Freezing one spin at a time: a lower bound for a seven-site cluster with 11 bonds in the Hubbard model

The seven sites have one orbital each, and the 11 bonds are 1–2–3–4–5–6, 1–5, 1–6, 2–4, 2–5, 2–6 and 5–7. The Hamiltonian is H = −t Σ hᵢⱼ + U Σ nᵢ↑nᵢ↓, where hᵢⱼ = Σσ (c†ᵢσ cⱼσ + h.c.) hops along a bond. Here t = 1 and U = 3, so energies are in units of t.

We bound E₀, the lowest energy of this finite lattice model with six electrons, from below using only 7×7 matrices.

Bounds are rounded outwards (lower ones down, upper ones up), unless marked “about”. Gaps and percentages come from the printed numbers.

The one-electron levels are −3.600, −1.113, −0.469, 0.719, 1, 1.542 and 1.921, so six free electrons close a shell below a gap of 1.188. Minimizing the one-body part and the interaction separately gives about −10.36. From above, the best determinant found, which breaks spin symmetry with |n↑ − n↓| up to 0.70, gives −6.472 and a Lanczos vector of spin 0 over 1225 determinants gives E₀ ≤ −7.309, a correlation energy of 0.837.

Every multiplet has a state with three electrons of each spin. Write H = H↑ + H↓, where H↑ has the up spins' one-body terms and half of the interaction. The down electrons don't move in H↑ (a Falicov–Kimball model), so its minimum is found by freezing them on three sites, raising those by 1.5, and filling the lowest three levels. H↓ has the same minimum. There are 35 patterns, in 25 symmetry classes, and all were bounded in interval arithmetic in <0.01 s. These are the lowest eight and the highest two. A bond is cut if just one of its ends holds a frozen electron.

frozen on | equivalent patterns | bonds cut | moving electrons there | energy ≥
{1, 2, 4} | 2 | 7 | 0.63 | −3.9074
{1, 2, 3} | 2 | 6 | 0.61 | −3.8956
{1, 4, 5} | 2 | 7 | 0.63 | −3.8631
{1, 2, 5} | 2 | 7 | 0.69 | −3.8604
{1, 3, 5} | 2 | 8 | 0.62 | −3.8559
{1, 4, 6} | 1 | 7 | 0.63 | −3.8486
{2, 3, 5} | 1 | 8 | 0.66 | −3.8339
{2, 4, 5} | 1 | 7 | 0.71 | −3.8054
{4, 5, 7} | 1 | 5 | 1.19 | −3.1818
{3, 5, 7} | 1 | 6 | 1.14 | −3.1793

With {1, 2, 4} frozen, the filled levels are −2.926, −0.709 and −0.272, and the next is 1.084. Before rounding, the filled levels add up to the table's first energy, so E₀ ≥ 2×(−3.9074) = −7.8148. That closes 83% of the distance from −10.36 to the upper bound and leaves 60% of the correlation energy.

Nothing yet makes the frozen and the moving electrons share one density, as the two spins do at Sᶻ = 0 in any multiplet. Adding Σ wᵢ(nᵢ↑ − nᵢ↓) to H↑ and subtracting it from H↓ leaves H unchanged, and keeps the halves mirror images. A moving electron now pays wᵢ and a frozen one −wᵢ. The table gives mean densities per spin and site for the pattern above, each rounded on its own, and tuned values of w, with w₁ = 0.

equivalent sites | frozen | moving | trial state | w
1, 6 | 1/2 | 0.35 | 0.39 | 0
2 | 1 | 0.24 | 0.36 | 0.03
3 | 0 | 0.68 | 0.43 | 0.11
4 | 1 | 0.21 | 0.42 | 0.11
5 | 0 | 0.44 | 0.48 | 0.09
7 | 0 | 0.73 | 0.52 | 0.23

lowest patterns now | bonds cut | filled levels' sum ≥ | Σw over the pattern | energy ≥
{1, 4, 5} | 7 | −3.5449 | 0.2 | −3.7449
{2, 3, 5} | 8 | −3.5115 | 0.23 | −3.7415
{1, 3, 5} | 8 | −3.5408 | 0.2 | −3.7408
{1, 4, 7} | 7 | −3.4005 | 0.34 | −3.7405
{1, 2, 4} | 7 | −3.5990 | 0.14 | −3.7390
{1, 2, 7} | 7 | −3.4755 | 0.26 | −3.7355

So E₀ ≥ 2×(−3.7449) = −7.4898, and the gap shrinks by 64%, to 22% of the correlation energy. For other U and electron numbers N the same steps give:

U | N | a lowest pattern at w = 0 | bonds cut | E₀ ≥ | with tuned w | E₀ ≤ (determinant)
−4 | 6 | {1, 4, 7} | 7 | −17.989 | −17.734 | −16.708
0.5 | 6 | {1, 2, 6} | 5 | −9.841 | −9.731 | −9.687
2 | 6 | {1, 2, 4} | 7 | −8.506 | −8.210 | −7.694
4 | 6 | {1, 2, 3} | 6 | −7.242 | −6.925 | −5.599
8 | 6 | {1, 2, 3} | 6 | −5.891 | −5.591 | −3.874
16 | 6 | {1, 2, 3} | 6 | −4.822 | −4.531 | −2.740
3 | 2 | {7} | 1 | −7.160 | −6.770 | −6.642
3 | 4 | {5, 7} | 4 | −8.727 | −8.218 | −7.699
3 | 8 | {1, 2, 5, 6} | 4 | −4.684 | −3.572 | −2.563
3 | 10 | {1, 2, 3, 4, 5} | 4 | 2.463 | 3.092 | 3.591
3 | 12 | {1, 3, 4, 5, 6, 7} | 5 | 11.159 | 11.472 | 11.538